Spectral gap of a quantum graph with nine vertices and 15 wires

The wires are AH, AI, CD, CE, DF, EH, FH, FI, GI of length 1; AB, BC, BD, DG, EF, EG of length 2. The Hamiltonian is −d²/dx², with ψ continuous and outgoing slopes that add up to zero at each vertex, so λ₁ = 0. Bound the gap λ₂. Which wire's length matters most?

Bounds are rounded outwards (lower ones down, upper ones up). Percentages and ratios come from the printed bounds.

No single cut disconnects the graph, so rearrangement compares it with a ring of the same length 21: λ₂ ≥ 4π²/441 ≥ 0.0895.

From above, take ψ linear on each wire, with A = −1, B = 12, C = 4, D = 2, E = −4, F = −4, G = −6, H = −4, I = −5.

wire | ℓ | ∫ψ′² | ∫ψ | ∫ψ²
AB | 2 | 169/2 | 11 | 266/3
AH | 1 | 9 | −5/2 | 7
AI | 1 | 16 | −3 | 31/3
BC | 2 | 32 | 16 | 416/3
BD | 2 | 50 | 14 | 344/3
CD | 1 | 4 | 3 | 28/3
CE | 1 | 64 | 0 | 16/3
DF | 1 | 36 | −1 | 4
DG | 2 | 32 | −4 | 56/3
EF | 2 | 0 | −8 | 32
EG | 2 | 2 | −10 | 152/3
EH | 1 | 0 | −4 | 16
FH | 1 | 0 | −4 | 16
FI | 1 | 1 | −9/2 | 61/3
GI | 1 | 1 | −11/2 | 91/3
all | 21 | 663/2 | −5/2 | 562

With its mean removed, λ₂ ≤ (663/2)/(562 − (−5/2)²/21) = 27846/47183 ≤ 0.5902.

On all such functions, ∫ψ′² − 0.57∫ψ² has the diagonal (1.74, 0.36, 1.74, 1.86, 1.86, 2.55, 1.05, 2.43, 2.43) and the off-diagonals −1.095 for ℓ = 1 and −0.69 for ℓ = 2. Of its pivots 1.74, 0.086, −3.77, 7.92, 1.71, 2.29, 0.808, 1.22, 0.377, one is negative, so these functions' gap exceeds 0.57. The rest of a general ψ vanishes at the vertices, adds its energy without a cross term, and costs at least π²/4. By Cauchy–Schwarz, 1/λ₂ ≤ 1/0.57 + 4/π², so λ₂ ≥ 0.4630. Dividing the wires into equal elements, the same two arguments give:

length | nodes | lower | upper | width/upper | time
1 | 15 | 0.503 | 0.531 | 5.3% | 1 ms
1/2 | 36 | 0.5075 | 0.5142 | 1.3% | 2 ms
1/4 | 78 | 0.5084 | 0.5101 | 0.33% | 4 ms
1/8 | 162 | 0.50867 | 0.50909 | 0.083% | 10 ms

On a wire of length ℓ, a solution of energy k² is fixed by its end values, which allows an exact count. The number of levels below k² is Σ⌊kℓ/π⌋ plus the number of negative Gaussian pivots of the vertex matrix with diagonal Σ cot kℓ and off-diagonals −1/sin kℓ.

Here every kℓ is below π, so only the pivots count.

k | pivots, A to I | count
0.71326 | 2.46, 0.020, −48.0, 8.45, 2.33, 3.12, 0.982, 1.58, 0.00038 | 1
0.71327 | 2.46, 0.020, −48.2, 8.45, 2.33, 3.12, 0.982, 1.58, −0.00030 | 2

The count alone gives 0.508739 ≤ λ₂ ≤ 0.508755, and its lower bound is 5.7 times the first one.

Shortening a wire cannot lower λ₂. Here each in turn loses a length of 1/2.

wire | trial ψ at its vertices | new λ₂ ≥ | new λ₂ ≤ | change of midpoint
AB | −1, 12 | 0.56315 | 0.56316 | +11%
BD | 12, 2 | 0.55978 | 0.55979 | +10%
BC | 12, 4 | 0.56046 | 0.56047 | +10%
CE | 4, −4 | 0.55528 | 0.55529 | +9.1%
DG | 2, −6 | 0.52601 | 0.52602 | +3.4%
DF | 2, −4 | 0.53330 | 0.53331 | +4.8%
AI | −1, −5 | 0.52597 | 0.52598 | +3.4%
AH | −1, −4 | 0.51853 | 0.51854 | +1.9%
CD | 4, 2 | 0.51311 | 0.51312 | +0.86%
EG | −4, −6 | 0.52436 | 0.52437 | +3.1%
FI | −4, −5 | 0.51568 | 0.51569 | +1.4%
GI | −6, −5 | 0.52161 | 0.52162 | +2.5%
EF | −4, −4 | 0.51689 | 0.51690 | +1.6%
EH | −4, −4 | 0.51418 | 0.51419 | +1.1%
FH | −4, −4 | 0.51378 | 0.51379 | +0.99%

Among these, the largest rise is 11%, for AB.